Bose–Bose mixture on the plaquette square lattice at filling 1/2 + 1/2

Each site of the infinite plaquette square lattice (disjoint 2×2 plaquettes, joined by link bonds) holds any number of bosons a and b, with n = n_a + n_b. A site has 2 plaquette bonds and 2 link bonds.
H = −Σ_plaquette K_ij − ½ Σ_link K_ij + Σ u_i, with K_ij = a_i†a_j + b_i†b_j + h.c. and u = (5/2)n_a(n_a − 1) + (5/2)n_b(n_b − 1) + (5/2)n_a n_b.
Bound e, the lowest energy per site at mean density ⟨n_a⟩ = 1/2 and ⟨n_b⟩ = 1/2.

Bounds and percentage ranges are rounded outwards (lower ends down, upper ends up), and the tail's coefficients down. Gaps and other percentages come from the printed numbers.

Anderson's bound writes H as a sum of overlapping cluster Hamiltonians h, each at least its lowest level. Single bonds need no chemical potential here. Each h conserves N = Σ n, so small N can be diagonalized (levels at or near the minimum are rounded down, to certified floors). For the tail of large N, h is bounded by a sum of one-site floors, since ±K_ij ≤ n_i + n_j, and minimizing over the composition gives u ≥ (15/8)n² − (5/2)n.
A plaquette bond has h = −K₁₂ + (1/3)(u₁ + u₂). On |a, b⟩, |ab, 0⟩ (symmetrized) it is [0, −2; −2, 5/6]. For N = 0…4 the lowest levels, with their (N_a, N_b), are 0, −1 (1, 0), −1.6263 (1, 1), −1.543 (2, 1), −1.047 (2, 2). For whole n the floor is 0.625n² − (11/6)n ≥ n − 19/6 on each end, so h ≥ N − 19/3, which is at least −1.3334 from N = 5 on.
A link bond has 1/2 times the h of a plaquette bond.
So e ≥ −1.6263 − 0.8132 ≥ −2.440.

For the star of bonds around a site, let h be 0.58u + 0.17n at the centre, plus the mean of 0.29u + 0.28n − K over its 2 plaquette neighbours, plus the mean of 0.13u + 0.16n − 0.5K over its 2 link neighbours. For N = 0…8 the lowest levels, with their (N_a, N_b), are 0, −0.642 (1, 0), −1.044 (1, 1), −1.232 (2, 1), −1.352 (2, 2), −1.3596 (3, 2), −1.31 (3, 3), −1.158 (4, 3), −0.95 (4, 4), and none is below −0.634 from there to N = 12. For whole n the floor is 1.0875n² − 2.78n ≥ 0.6n − 2.41 on the centre, 0.27187n² − 0.7225n ≥ 0.6n − 1.55752 on each of 2 tips and 0.12187n² − 0.3325n ≥ 0.6n − 1.78008 on each of 2 tips, so h ≥ 0.6N − 9.0852, which is at least −1.2852 from N = 13 on. The stars add up to H with u replaced by u + 0.61n, so e ≥ −0.61 − 1.3596 ≥ −1.970.

Trial states bound e from above. The best Gutzwiller product of one-site states that was found has probabilities P(0), P(1), … ≈ 0.250, 0.525, 0.201, 0.023, 0.001, <0.001, … with |⟨a⟩| = 0.67 and |⟨b⟩| = 0.67. From its unrounded amplitudes, on-site energy 0.934 and hopping −2.656 give e ≤ −1.722. Products of clusters of 2 sites, holding 1/2 of the plaquette bonds, give −1.745. Those of 3 sites, holding 1/2 of the plaquette bonds and 1/6 of the link bonds, give −1.748.

In the table, a cluster's bonds first have equal weights within a class, each with its share of its ends. Then each u, n_a, n_b and bond gets its own weight. The chemical potential is optimized for every entry. Sectors up to the listed N are certified one by one, on symmetric states, which hold the lowest level by Perron–Frobenius. Gaps from the reweighted bounds to −1.748 are relative to T = 2.66, the size of the hopping energy in the cluster product.
clusters | sites | N ≤ | states in the largest sector | e ≥ (equal) | e ≥ (reweighted) | gap | seconds
bonds | 2, 2 | 18 | 50 | −2.440 | −2.440 | 26% | 1
pairs of adjacent bonds of one class | 3, 3 | 8 | 117 | −2.135 | −2.128 | 14% | 0.8
4-rings | 4, 4, 4 | 10 | 784 | −2.068 | −2.063 | 12% | 4
stars | 5 | 13 | 19100 | −1.974 | −1.970 | 8.3% | 24

Once averaged over the lattice's symmetries, a state has the same ⟨n⟩, ⟨u⟩ and ⟨K⟩ throughout each class, and reweighting exploits that. The optimum of the equally weighted stars has these uncertified averages:
part | averages | its best share of the class's u or K
α: 1 site of degree 4 | ⟨n⟩ = 1.00, ⟨u⟩ = 0.82 | 0.58
β: 2 sites of degree 1 | ⟨n⟩ = 1.01, ⟨u⟩ = 0.76 | 0.29
γ: 2 sites of degree 1 | ⟨n⟩ = 0.99, ⟨u⟩ = 0.71 | 0.13
2 plaquette bonds α–β | ⟨K⟩ = 1.86 | 1.00
2 link bonds α–γ | ⟨K⟩ = 1.78 | 1.00
After reweighting, ⟨u⟩ = 0.79 on sites, ⟨K⟩ = 1.86 on plaquette bonds and ⟨K⟩ = 1.80 on link bonds. Leaving the weights of n or of u unoptimized gives −1.971 or −1.974. With all weights free, also making equivalent sites agree on every P(n) up to n = 4 gives −1.969. At the reweighted optimum (−1.970) the 5-site cluster has N = 5, and P(n) ≈ 0.233, 0.551, 0.200, 0.016, <0.001, … on a site of degree 4, against 0.246, 0.531, 0.200, 0.022, 0.001, <0.001, … in the cluster product. Thus −1.969 ≤ e ≤ −1.748, and the Gutzwiller bound is too high by 0.97% to 9.3% of T.

With the hopping scaled by s, using reweighted 4-rings:
s | e ≥ | Gutzwiller e ≤
1/4 | −0.204 | −0.044
1/2 | −0.734 | −0.486
3/4 | −1.378 | −1.075
5/4 | −2.768 | −2.398
3/2 | −3.485 | −3.092
2 | −4.938 | −4.512
As e is concave in s, the true hopping energy at s = 1 is at least (−4.938 + 1.748)/1 = −3.19 and at most (−1.748 + 0.204)/0.75 < −2.058.